Second-order bounds on the O–N midpoint density in trans-nitrous acid

trans-Nitrous acid, HONO, is a chain H–O–N–O′ with dihedral angle τ (0° is cis), with z pointing from O to N and H in the yz plane on the +y side. It has O–H = 0.97 Å, O–N = 1.40 Å, O′–N = 1.17 Å, ∠HON = 103°, ∠O′NO = 111° and τ = 180°. Ĥ is the Coulomb Hamiltonian of 14 electrons (10 more are frozen) in 10 orbitals: 6a′² 7a′² 8a′² 1a″² 9a′² 2a″² 10a′² of Hartree–Fock (RHF) in cc-pVDZ, and the lowest 3 of the 4 virtual combinations closest to the STO-3G space. Its rounded integrals define a finite-basis problem, not the continuum one. Energies are in Eh, with totals counted from E(RHF) = −204.658 Eh. The Fock levels are 6a′ −0.941 (37% on O′), 7a′ −0.784, 8a′ −0.725 (45% on O′), 1a″ −0.681 (40% on N), 9a′ −0.615 (47% on O), 2a″ −0.519 (67% on O), 10a′ −0.451 (46% on O′), 3a″ 0.158 (57% on N), 11a′ 0.431 (50% on N) and 12a′ 0.521 (58% on H). Percentages are uncertified weights of orbitals on atoms and, below, of vectors in excitations i → a of the RHF determinant (only the largest are listed).

ψ is the lowest of 2528 ¹A′ states (in Cs), and A is the O–N midpoint density, the density of all electrons halfway between those nuclei (in a₀⁻³). Operators are projected on these states. Enclose ⟨A⟩ in ψ with a width quadratic in the error of the trial states φ: the normalized Møller–Plesset wavefunctions through a given order. A sharp floor under the second level may be used. Bounds are rounded outwards. Widths are taken from the printed bounds; other table entries, intermediate steps and diagnostics use unrounded values.

As exceptions, shares of the width and ratios quoted in the text come from the printed numbers. The bound s on the sine of φ's angle to ψ is rounded up.

The one-electron matrix of A has the rounded eigenvalues 0 (×9), 0.105, and the frozen electrons add 0.1349. Filling the unrounded ones from either end with 7 pairs gives A₋ = 0.134 ≤ A ≤ A₊ = 0.345. The second ¹A′ level (62% 2a″ → 3a″), rounded down, is β = 0.195. A verified Cholesky factorization of Ĥ − β plus a rank-one term proves that only ψ lies below it (this step needs the whole matrix, and is not timed below). Let E and a be the means in φ, r = (Ĥ − E)φ, σ = ‖r‖ and f = (A − a)φ. By Temple and Eckart, the sine of φ's angle to ψ is at most s = σ/√(σ² + (β − E)²).

For x ⊥ φ, subtracting [Ĥ, |x⟩⟨φ| − |φ⟩⟨x|] from A leaves ⟨A⟩ unchanged since ψ is an eigenstate (the hypervirial theorem). In φ, the mean becomes a′ = a − 2⟨r, x⟩ and the spread ρ = ‖f − Kx‖, where K is Ĥ − E projected off φ. Splitting ψ along and across φ then puts ⟨A⟩ between a′ ∓ 2sρ + s²(A∓ − a′ ∓ 2σ‖x‖), and solving Kx ≈ f removes the term linear in s.

Order 6 has E = −0.1058 and σ = 0.009319, so s = 0.009319/√(0.009319² + 0.3008²) ≈ 0.0310. It has a = 0.337005, ‖f‖ = 0.03040 and ⟨r, f⟩ = 2.95×10⁻⁵. On f, K has mean 1.4531 and root mean square 1.5325, so the best multiple is x = (1.4531/1.5325²) f = 0.619 f, with ρ = 0.03040×√(1 − (1.4531/1.5325)²) ≈ 0.00966. With x minimizing ρ among m vectors f, Kf, …:
m | ms | ρ | ‖x‖ | a′ | 2sρ | lower | upper
0 | – | 0.0304 | 0 | 0.337005 | 0.00188 | 0.3349 | 0.3389
1 | 15 | 0.00966 | 0.0188 | 0.336969 | 0.000598 | 0.3361 | 0.3376
2 | 34 | 0.00520 | 0.0232 | 0.336953 | 0.000322 | 0.33643 | 0.33729
4 | 56 | 0.00271 | 0.0268 | 0.336929 | 0.000168 | 0.33656 | 0.33711
8 | 86 | 0.000764 | 0.0301 | 0.336905 | 4.73×10⁻⁵ | 0.33666 | 0.33697
16 | 130 | 1.86×10⁻⁵ | 0.0307 | 0.336899 | 1.15×10⁻⁶ | 0.33670 | 0.33691

At m = 16 the bounds are 0.336899 − 1.15×10⁻⁶ − 0.000959×(0.2029 + 0.00057) and 0.336899 + 1.15×10⁻⁶ + 0.000959×(0.0081 + 0.00057). The two terms in ρ are then 1.1% of the width, against 94% at m = 0. The last x is 18% 10a′ → 11a′, 13% 2a″ → 3a″ and 9.3% 7a′ → 11a′, and its largest contributions to a′ − a are −3.4×10⁻⁵ (2a″ 10a′ → 3a″ 11a′), −1.3×10⁻⁵ (10a′ → 11a′) and −1.2×10⁻⁵ (1a″ 10a′ → 3a″ 11a′).

Diagonalization gives 0.336897, from which these errors are counted. Each row uses the first m within 15% of its best width (before clipping to A's range), and the last column divides its width by 0.00393, the distance from RHF's 0.34083 to the uncertified true 0.33690 (A₋ or A₊ marks a bound no better than that):
φ | dimension | σ | s | error of a | of the last a′ | width at m = 0 | m used | lower | upper | relative width
RHF | 1 | 0.382 | 0.891 | 0.0039 | 0.0033 | 0.20 | 1 | 0.15 | A₊ | 50
order 1 | 136 | 0.152 | 0.473 | 0.0021 | 0.00043 | 0.076 | 4 | 0.287 | 0.344 | 15
order 2 | 1528 | 0.0757 | 0.247 | 0.0012 | 0.00013 | 0.034 | 8 | 0.324 | 0.339 | 3.8
order 3 | 2528 | 0.0419 | 0.139 | 0.00057 | 3.9×10⁻⁵ | 0.020 | 8 | 0.3328 | 0.3374 | 1.2
order 4 | 2528 | 0.0245 | 0.0813 | 0.00034 | 1.5×10⁻⁵ | 0.012 | 16 | 0.3355 | 0.3370 | 0.38
order 6 | 2528 | 0.00932 | 0.0310 | 0.00011 | 2.1×10⁻⁶ | 0.0040 | 16 | 0.33670 | 0.33691 | 0.053
order 8 | 2528 | 0.00383 | 0.0128 | 3.9×10⁻⁵ | 3.5×10⁻⁷ | 0.0017 | 16 | 0.336864 | 0.336900 | 0.0092

From order 1 to order 8, s falls 37-fold, the plain width 45-fold and the corrected one 1600-fold. The RHF value, 0.3408323, is first excluded by order 2, and order 8 proves that correlation in this space lowers ⟨A⟩ by 0.003932 to 0.003969 a₀⁻³. Of the uncertified shift, −0.00393, changes of occupation (chiefly 1a″ −0.047, 2a″ −0.049, 10a′ −0.033, 3a″ +0.104 and 11a′ +0.049) supply −0.00166. The other −0.00227 is off-diagonal, A_pq times the density matrix, with its largest terms from 10a′–11a′ (2×0.00676×(−0.0566) ≈ −0.00077), 7a′–10a′ (2×0.0263×(−0.00969) ≈ −0.00051) and 6a′–7a′ (2×0.0281×(−0.00801) ≈ −0.00045).

Changing O–N from 1.40 Å, with new orbitals, order 8 gives:
O–N | RHF | range | s | m | ρ | a′ | lower | upper
1.20 Å | 0.5553 | [0.29, 0.559] | 0.0069 | 16 | 1.4×10⁻⁵ | 0.552821 | 0.552808 | 0.552822
1.60 Å | 0.2082 | [0.059, 0.213] | 0.19 | 8 | 0.0010 | 0.2036 | 0.1980 | 0.2044
1.90 Å | 0.1031 | [0.0184, 0.1069] | 0.99 | 1 | 0.0085 | 0.10 | A₋ | A₊
2.20 Å | 0.0566 | [0.0064, 0.0586] | no bound | – | – | – | – | –